Two electrons in an oblate quantum dot

Two electrons in a trap with frequencies 1, 1 and 3 have the relative Hamiltonian H = p² + ¼[x² + y² + 9z²] + λ/r on ℝ³, in oscillator units, with λ = 20. E₁ ≤ E₂ ≤ … are its singlet levels that are even in z, with angular momentum 2 about that axis.

Bounds, including ρ, are rounded outwards (lower ones down, upper ones up). Gaps come from the printed numbers.

At λ = 0, the levels 3(i + ½) + (j + 1), with i even and j = 2, 4, …, begin with 4.5 at (0, 2), 6.5 at (0, 4), 8.5 at (0, 6), 10.5 at (0, 8), 10.5 at (2, 2), 12.5 at (0, 10), 12.5 at (2, 4), 14.5 at (0, 12), 14.5 at (2, 6) and 16.5 at (0, 14). The tangent 20/r ≥ 30/3.69 − 10r²/3.69³ takes 0.79612 off each squared trap frequency, leaving modes 2.8642 and 0.4515. So E₁ ≥ 10.916 from 8.1301 + 0.5 × 2.8642 + 3 × 0.4515 and E₂ ≥ 11.819 from 8.1301 + 0.5 × 2.8642 + 5 × 0.4515.

Trial functions are rᵏ Y(l, m = 2) exp(−0.425r²), with θ the angle from the z axis and |l| ≤ k ≤ D. H sends rᵏ to [l(l + 1) − k(k + 1)]rᵏ⁻² + λrᵏ⁻¹ + (1.7k + 2.55)rᵏ + (−0.4725 + 2 cos²θ)rᵏ⁺², and between l = 2, 4 and 6, cos²θ has diagonal 1/7, 31/77, 5/11 and couplings √(4/147) and √(224/4719).

Levels rise with λ, and if Eₙ₊₁ ≥ ρ, a state with mean η < ρ and variance σ² proves Eₙ ≥ η − σ²/(ρ − η). So start from E₁₀ ≥ 16.5, and raise λ while the Ritz value of E₉ (D = 28) stays under that.
λ | Ritz values just below η | η − σ²/(ρ − η) | from here on
5.5 | 12.57, 14.28, 14.42, 16.19 | 16.3143 − 0.0025/(16.5 − 16.3143) | E₉ ≥ 16.3
5.5 | 12.38, 12.57, 14.28, 14.42 | 16.1861 − 0.0052/(16.3 − 16.1861) | E₈ ≥ 16.14
10.5 | 12.14, 13.98, 14.25, 15.82 | 16.0284 − 0.00030/(16.14 − 16.0284) | E₇ ≥ 16.025
11 | 10.47, 12.30, 14.13, 14.41 | 15.9702 − 0.0020/(16.025 − 15.9702) | E₆ ≥ 15.933
15.5 | 10.09, 11.86, 13.66, 15.47 | 15.7894 − (1.2×10⁻⁵)/(15.933 − 15.7894) | E₅ ≥ 15.789
16.5 | 10.39, 12.16, 13.95 | 15.7572 − 0.00060/(15.789 − 15.7572) | E₄ ≥ 15.738

At λ = 20, take ρ = 15.738. On the lowest three Ritz vectors, each negative eigenvalue μ of H − ρ against (H − ρ)² gives one of Lehmann's lower bounds ρ + 1/μ, from E₃ down. E₁'s gap is relative to its Coulomb shift 6.89.
D | functions | E₃ | E₂ | E₁ | σ² for E₁ | gap | time
4 | 4 | [11.69, 20.73] | ≤ 18.103 | ≤ 12.868 | 6.0 | – | 7 ms
6 | 9 | [11.97, 18.64] | [0.65, 15.11] | ≤ 11.892 | 2.9 | – | 7 ms
8 | 16 | [12.74, 17.08] | [11.07, 13.96] | ≤ 11.546 | 1.3 | – | 10 ms
12 | 36 | [13.29, 15.37] | [11.40, 13.26] | [5.14, 11.41] | 0.12 | 91% | 20 ms
16 | 64 | [14.07, 14.99] | [13.089, 13.164] | [11.3929, 11.3946] | 0.0054 | 0.025% | 30 ms
24 | 144 | [14.9381, 14.9415] | [13.158569, 13.158624] | [11.39428071, 11.39428141] | 3.0×10⁻⁶ | 1.0×10⁻⁵% | 80 ms
32 | 256 | [14.9413617, 14.9413644] | [13.158619116, 13.158619141] | [11.394281326, 11.394281327] | 7.8×10⁻¹⁰ | 1.5×10⁻⁸% | 0.21 s
For E₁ alone, ρ = 11.819 would have served too. E₁'s trial state has weights 0.6844, 0.2258, 0.0684, 0.0170, 0.0036, 0.0007, 0.0001 in l = 2, 4, 6, 8, 10, 12, 14, and under 0.0001 in each other l.